A band-filling lower bound for the Hubbard model on the simple hexagonal lattice at n = 1

Spin-½ electrons move on an infinite three-dimensional lattice. The bond vectors, in the lattice basis, are of two types:
  α: (1,0,0), (0,1,0), (1,1,0)
  β (between layers): (0,0,1)
Each site has eight bonds.

  H = −Σ_bonds t T_ij + Σ_sites U d_i,

with T_ij = Σ_σ (c†_iσ c_jσ + h.c.), n_i = n_i↑ + n_i↓ and d_i = n_i↑ n_i↓. Here t = 1 and U = 4. There is n = 1 electron per site, and e is the ground-state energy per site. How well does Pauli's principle for the Hubbard operators bound e?

Bounds are rounded outwards (lower ones down, upper ones up), and a tiny safety margin can shift even round values. Gaps and percentages come from the printed numbers.

All sites are equivalent, so a ground state averaged over lattice symmetries and spin rotations has ⟨n_iσ⟩ = 1/2. Split c_σ into ξ_σ = c_σ(1 − n_−σ) and η_σ = c_σ n_−σ. Their mean anticommutators are 1/2 and 1/2, with no cross term. On a site Σ_σ η†η = 2d and ξ†η = 0, so for any μ and λ, H − μN is a quadratic form in (ξ, η). Each level ε of the hopping matrix gives it the block [[ε − μ, ε − λ], [ε − λ, ε − μ + 2]]. Since 0 ≤ A†A ≤ {A, A†} for any sum A of these operators, the matching block of occupations lies between 0 and diag(1/2, 1/2). Its least energy f is the sum of the negative eigenvalues of that diagonal matrix times the form's block. They solve E² − τE + D = 0, with τ the product's trace and D its determinant. With both spins,
  e ≥ μ + 2 avg f(ε),
where avg is the mean over the levels.

The band is ε = −2 cos k₁ − 2 cos k₂ − 2 cos k₃ − 2 cos(k₁ + k₂). Let w sum the products of t over the walks of j steps from the origin to each site. By j:
    1: 1 on (−1,−1,0), (−1,0,0), (0,−1,0), (0,0,−1), (0,0,1), (0,1,0), (1,0,0), (1,1,0). Σw² = 8.
    2: 8 on (0,0,0); 2 on 24 sites; 1 on 8 sites. Σw² = 168.
    3: 21 on 8 sites; 12 on (0,0,0); 6 on 36 sites; 3 on 36 sites; 1 on 8 sites. Σw² = 5300.
    4: 168 on (0,0,0); 84 on 6 sites; 72 on 18 sites; 48 on (0,0,−1), (0,0,1); 46 on 6 sites; 40 on (0,0,−2), (0,0,2); 24 on 24 sites; 16 on 12 sites; 12 on 54 sites; 6 on 18 sites; 4 on 36 sites; 1 on 8 sites. Σw² = 210280.
    5: 670 on 6 sites; 640 on (0,0,−1), (0,0,1); 600 on (0,0,0); 360 on 12 sites; 340 on 6 sites; 320 on 6 sites; 300 on 12 sites; 200 on 12 sites; 180 on 12 sites; 170 on 12 sites; 120 on (0,0,−2), (0,0,2); 95 on 6 sites; 80 on 24 sites; 65 on (0,0,−3), (0,0,3); 60 on 36 sites; 40 on 6 sites; 35 on 12 sites; 30 on 36 sites; 20 on 54 sites; 10 on 36 sites; 5 on 36 sites; 1 on 8 sites. Σw² = 9488808.
The moment M_j = avg ε^j is (−1)^j w at the start, and M_2j = Σw². These and longer walks give M_1 = 0, M_2 = 8, M_3 = −12, M_4 = 168, M_5 = −600, M_6 = 5300, M_7 = −27720 and M_8 = 210280.

A site's |t| add up to 8, so x = ε/8 lies in [−1, 1], and any polynomial p(x) ≤ f there gives a bound. It suffices that p ≤ 0, p ≤ τ and p² − τp + D ≥ 0, which exact root isolation confirms. The mean of x^j is M_j/8^j, shown rounded where it is long.
  μ = 0.9, λ = 0: τ = ε + 0.1, D = 0.05ε − 0.2475, p = −5.337x² + 4x − 0.783, and 0.9 + 2(−0.783 − 5.337 × 0.125) gives e ≥ −2.0003.
  μ = 1.1, λ = 0.1: τ = ε − 0.1, D = −0.25, p = 3.335x⁴ − 0.111x³ − 6.635x² + 4.161x − 0.782, and 1.1 + 2(−0.782 − 6.635 × 0.125 − 0.111 × (−3/128) + 3.335 × 21/512) gives e ≥ −1.8440.
  μ = 1.2, λ = 0.2: τ = ε − 0.2, D = −0.25, p = −10.947x⁶ − 0.694x⁵ + 14.273x⁴ − 0.147x³ − 8.943x² + 4.38x − 0.72, and 1.2 + 2(−0.72 − 8.943 × 0.125 − 0.147 × (−3/128) + 14.273 × 21/512 − 0.694 × (−0.018311) − 10.947 × 0.020218) gives e ≥ −1.7153.
For the last, with each entry rounded from its exact value:
ε | τ | D | roots | f | p
−8 | −8.200 | −0.250 | −8.230, 0.030 | −8.230 | −9.876
−6 | −6.200 | −0.250 | −6.240, 0.040 | −6.240 | −6.241
−4 | −4.200 | −0.250 | −4.259, 0.059 | −4.259 | −4.385
−2 | −2.200 | −0.250 | −2.308, 0.108 | −2.308 | −2.318
0 | −0.200 | −0.250 | −0.610, 0.410 | −0.610 | −0.720
2 | 1.800 | −0.250 | −0.130, 1.930 | −0.130 | −0.134
4 | 3.800 | −0.250 | −0.065, 3.865 | −0.065 | −0.085
6 | 5.800 | −0.250 | −0.043, 5.843 | −0.043 | −0.124
8 | 7.800 | −0.250 | −0.032, 7.832 | −0.032 | −2.798

Upper bounds come from trial states. Uncorrelated sites, filled at random so as to minimize just the on-site terms, have energy 0. A Hartree–Fock state with no appreciable local spins and about equal densities on all sites gives e ≤ −1.2627. Separate rods holding 5/8 of the bonds, in matrix-product states of bond dimension 50, give e ≤ −0.8799. A gap is the distance from a lower bound to −1.2627, relative to the energy 1.2627 gained over the uncorrelated sites.

Higher degrees use longer walks:
highest degree allowed | μ | λ | lower bound | gap | seconds
2 | 0.9 | 0 | −2.0003 | 58% | 0.4
4 | 1.1 | 0.1 | −1.8440 | 46% | 0.2
6 | 1.2 | 0.2 | −1.7153 | 36% | 0.3
8 | 1.32 | 0.41 | −1.6436 | 30% | 0.4
12 | 1.35 | 0.36 | −1.6162 | 28% | 0.5
16 | 1.29 | 0.34 | −1.6076 | 27% | 1
24 | 1.32 | 0.33 | −1.6022 | 27% | 2

Bounding the two parts of H separately gives −2.2949 for the free band (at degree 24) and 0 for the on-site term, a gap of 82%. The table's last row closes 67% of that. With λ = μ, so that no multiple of ξ†η = 0 is added to H − μ Σ c†c, degree 24 gives −1.9179 in place of −1.6022.

Anderson's bound instead spreads one cell of H − μN over equivalent terms of an operator h on the sites 001 010 011 021 111 121, numbered from 1, and takes its lowest level over all particle numbers. Sites are named by position, so 100 is the site at (1,0,0). The best weights, at μ = 2.06, round to
  h = −1.43(T_13 + T_34)/2 − 0.05(T_15 + T_46)/2 − 1.49(T_35 + T_36)/2 − 0.03 T_56 − T_23 + 0.17(d_1 + d_4)/2 + 0.13 d_2 + 3.51 d_3 + 0.19(d_5 + d_6)/2 − 0.11(n_1 + n_4)/2 − 0.04 n_2 − 1.78 n_3 − 0.13(n_5 + n_6)/2.
With 0, 1, 2, … electrons the lowest levels are about 0.00, −2.89, −4.63, −4.69, −4.74, −4.789, −4.798, −4.795, −4.754, −4.70, −4.64, −2.96, −0.12. The proved minimum gives e ≥ −4.7985 + 2.06 = −2.7385. A separate certificate, not shown, has less rounded coefficients, and its own minimum over all particle numbers gives −2.7382.
Below, U varies, and new upper bounds are from mean-field states.
U | separate parts | degree 24 | cluster | upper bound
1 | −2.2949 | −2.0688 | −3.3643 | −2.0127
2 | −2.2949 | −1.8845 | −3.1401 | −1.7627
4 | −2.2949 | −1.6022 | −2.7382 | −1.2627
8 | −2.2949 | −1.2248 | −2.0615 | −0.6693
16 | −2.2949 | −0.8109 | −1.1997 | −0.3619
The cluster never beats the degree-24 bound here.

Result: −1.6022 ≤ e ≤ −1.2627, a gap of 27%. The lower bound comes from band filling at degree 24, by a separate certificate that is not shown.